Ising model on the centred square lattice: how to share the energy among clusters

The infinite centred square lattice consists of the integer points (x, y), of type A where x + y is even and B where it is odd, with metric R² = x² + y². Each site has a spin σ = ±1, and H = Σ J σᵢσⱼ − Σ h σᵢ, counting each pair once, with couplings labelled by symmetry class.

class | R² | example | pairs per site
1 | 1 | (0,0) to (1,0), A–B | 2
2 | 2 | (0,0) to (1,1), A–A | 1

Bound the ground-state energy per site, E₀, for (J₁, J₂, h) = (4, 4, 3), (6, 1, 19) and (−6, 5, 4).

With spatial averages M = ⟨σ⟩ and C = ⟨σᵢσⱼ⟩, the energy per site is E = 2J₁C₁ + J₂C₂ − (1/2)hM_A − (1/2)hM_B. If a cluster's energy ε averages to E over its symmetry images, then E₀ ≥ min ε. Equal shares divide each coefficient by the number of such terms in the cluster. Optimized shares, from a linear program, move weight between terms that are congruent under the lattice's symmetries. Consistent marginals also allow differences of congruent products that are not in H, which average to zero too. Every bound is checked exactly on all states. The clusters need not be nested, and a site's letter also stands for its value.

sites | cluster | terms in M_A, M_B, C₁, C₂ | states up to symmetry
5 | a (1,−1), b (0,0), c (1,0), d (2,0), e (1,1) | 4, 1, 4, 4 | 12
6 | a (2,0), b (3,0), c (3,1), d (0,2), e (0,3), f (1,3) | 4, 2, 4, 2 | 24
9 | a (0,0), b (1,0), c (2,0), d (0,1), e (1,1), f (2,1), g (0,2), k (1,2), l (2,2) | 5, 4, 12, 4 | 102
10 | a (1,−1), b (2,−1), c (0,0), d (1,0), e (2,0), f (−1,1), g (0,1), k (1,1), l (−1,2), m (0,2) | 6, 4, 12, 7 | 312
13 | a (1,−1), b (0,0), c (1,0), d (2,0), e (−1,1), f (0,1), g (1,1), k (2,1), l (3,1), m (0,2), o (1,2), p (2,2), r (1,3) | 9, 4, 16, 12 | 1236

The 5-site cluster can be checked by hand. The table below lists its states up to symmetry, with their sums of the terms in M_A, M_B, C₁, C₂, and their energies.
For (4, 4, 3), equal shares for (M_A, M_B, C₁, C₂) are (−3/8, −3/2, 2, 1), which gives ε₁ ≥ −11/2.
For (6, 1, 19), equal shares are (−19/8, −19/2, 3, 1/4), which gives ε₂ ≥ −11.
For (−6, 5, 4), equal shares are (−1/2, −2, −3, 5/4), which gives ε₃ ≥ −11.

abcde | sums of its terms | 8ε₁ | 8ε₂ | 4ε₃
+++++ | 4, 1, 4, 4 | 72 | −48 | −44
++++− | 2, 1, 2, 0 | 14 | −66 | −36
+++−− | 0, 1, 0, 0 | −12 | −76 | −8
++−++ | 4, −1, −4, 4 | −32 | −88 | 68
++−+− | 2, −1, −2, 0 | −26 | −10 | 28
++−−− | 0, −1, 0, 0 | 12 | 76 | 8
+−+−+ | 0, 1, 0, −4 | −44 | −84 | −28
+−+−− | −2, 1, −2, 0 | −38 | −86 | 20
+−−−+ | 0, −1, 0, −4 | −20 | 68 | −12
+−−−− | −2, −1, 2, 0 | 50 | 162 | −12
−−+−− | −4, 1, −4, 4 | −32 | −88 | 68
−−−−− | −4, −1, 4, 4 | 120 | 256 | −12

For (4, 4, 3), take σ = −1 only at (0,0), with periods (2,0), (0,2) (4-site √2×√2 cell). Its moments (M_A, M_B, C₁, C₂) are (0, 1, 0, −1), so E₀ ≤ −11/2. The table gives a lowest state of each cluster under equal shares, and its lower bounds. Gaps, in brackets, are relative to the ordering energy (a uniformly random configuration’s energy minus this one’s), 11/2. Consistent marginals gain nothing over optimized shares on these clusters. An entry “same” repeats the bound to its left.

sites | lowest state | equal | optimized
5 | +−+−+ | −11/2 | same
6 | ++−++− | −11/2 | same
9 | −+−+++−+− | −109/15 (32%) | −11/2
10 | ++−+−++++− | −11/2 | same
13 | +−+−++−++−+−+ | −20/3 (21%) | −11/2

So E₀ = −11/2. On 9 sites equal shares pick −+−+++−+−, which, averaged over the cluster's symmetries, gives ⟨be⟩ = 1 but ⟨ab⟩ = −1, although these are congruent.

For (6, 1, 19), take σ = +1 on type A and σ = −1 on type B. Its moments are (1, −1, −1, 1), so E₀ ≤ −11. Gaps, in brackets, are relative to the ordering energy, 11. Consistent marginals gain nothing over optimized shares on these clusters.

sites | lowest state | equal | optimized
5 | ++−++ | −11 | same
6 | +−++−+ | −11 | same
9 | ++++−++++ | −61/5 (11%) | −11
10 | +++−++−+++ | −25/2 (14%) | −11
13 | +−+−++−++−+−+ | −133/9 (34%) | −11

So E₀ = −11. On 9 sites equal shares pick ++++−++++, which gives ⟨e⟩ = −1 but ⟨a⟩ = 1.

For (−6, 5, 4), take σ = +1 everywhere. Its moments are (1, 1, 1, 1), so E₀ ≤ −11. Gaps, in brackets, are relative to the ordering energy, 11. Consistent marginals gain nothing over optimized shares on these clusters.

sites | lowest state | equal | optimized
5 | +++++ | −11 | same
6 | ++++++ | −11 | same
9 | ++++−++++ | −61/5 (11%) | −11
10 | ++++++++++ | −11 | same
13 | +++++++++++++ | −11 | same

So E₀ = −11.

The linear programs for the two largest clusters took 0.1 s on 10 sites and 0.6 s on 13 sites.